A ring of 22 squares around 2/5 of a flux quantum

A B C · ·
D E F G H
I J K ○ L
M N O P Q
R S T U V

A flux f = 2/5 threads the hole ○, and the lettered unit squares are field-free, with Neumann walls. Bound the lowest eigenvalue λ₁ of the continuum magnetic Laplacian.

Bounds, including those on the difference between two levels, are rounded outwards (lower ones down, upper ones up). Gaps and that difference come from the printed bounds.

For an upper bound, let ψ have constant modulus, and let its phase change only across the strips from the hole to the outside: G and L of length 1; PU of length 2; IJK of length 3. They add like resistors, to Σ1/length = 17/6, so λ₁ ≤ (4π/5)²/(22×17/6) ≤ 0.102.

From below, split ψ into its means on the squares and a remainder, which costs at least π². That gives 1/λ₁ ≤ 1/a + 1/π², where a is the lowest level of the squares' graph Laplacian, with the phase 4π/5 on OP and TU. Less 0.0342, that matrix has these Gaussian pivots:

square | neighbours | diagonal | pivot
A | B D | 1.9658 | 1.966
B | A C E | 2.9658 | 2.457
C | B F | 1.9658 | 1.559
D | A E I | 2.9658 | 2.324
E | B D F J | 3.9658 | 2.768
F | C E G K | 3.9658 | 2.675
G | F H | 1.9658 | 1.592
H | G L | 1.9658 | 1.338
I | D J M | 2.9658 | 2.378
J | E I K N | 3.9658 | 2.806
K | F J O | 2.9658 | 1.824
L | H Q | 1.9658 | 1.182
M | I N R | 2.9658 | 2.381
N | J M O S | 3.9658 | 2.788
O | K N P T | 3.9658 | 2.716
P | O Q U | 2.9658 | 2.598
Q | L P V | 2.9658 | 1.754
R | M S | 1.9658 | 1.391
S | N R T | 2.9658 | 1.354
T | O S U | 2.9658 | 1.201
U | P T V | 2.9658 | 1.140
V | Q U | 1.9658 | 0.0027

All 22 are positive, so a > 0.0342 and λ₁ ≥ 0.0340. On Crouzeix–Raviart triangles of diameter h:

h | edges | Liu's bound | linear Ritz | gap/Ritz | time
1 | 144 | 0.0379 | 0.0483 | 22% | 20 ms
1/2 | 552 | 0.0404 | 0.0446 | 9.4% | 40 ms
1/4 | 2160 | 0.0415 | 0.0432 | 3.9% | 80 ms
1/8 | 8544 | 0.04200 | 0.04266 | 1.5% | 0.5 s

Given Liu's bound on a higher level, Lehmann–Goerisch with quartic elements encloses two.

f | graph bound | given | λ₁ | λ₂ | strips' bound
1/10 | 0.00278 | λ₃ ≥ 0.445 | 0.003466 to 0.003467 | 0.2960 to 0.2961 | 3π²/4675 ≤ 0.00634
1/5 | 0.0106 | λ₃ ≥ 0.48 | 0.01334 to 0.01335 | 0.2636 to 0.2637 | 12π²/4675 ≤ 0.0254
3/10 | 0.0223 | λ₃ ≥ 0.518 | 0.02774 to 0.02775 | 0.2292 to 0.2293 | 27π²/4675 ≤ 0.0571
2/5 | 0.0340 | λ₃ ≥ 0.552 | 0.04231 to 0.04233 | 0.2017 to 0.2018 | 48π²/4675 ≤ 0.102
9/20 | 0.0380 | λ₃ ≥ 0.564 | 0.04723 to 0.04724 | 0.1934 to 0.1935 | 243π²/18700 ≤ 0.129
1/2 | 0.0395 | λ₃ ≥ 0.568 | 0.04904 to 0.04905 | 0.1905 to 0.1906 | 3π²/187 ≤ 0.159

At f = 1/2 they avoid crossing by 0.141 to 0.142, and the lower quartic state has these probabilities, in percent and uncertified:

6.5 5.9 5.0   ·   ·
6.5 5.8 4.3 1.6 0.2
6.5 5.9 4.8   ○ 0.3
6.6 6.0 4.9 3.2 1.8
6.6 6.0 5.0 3.7 2.9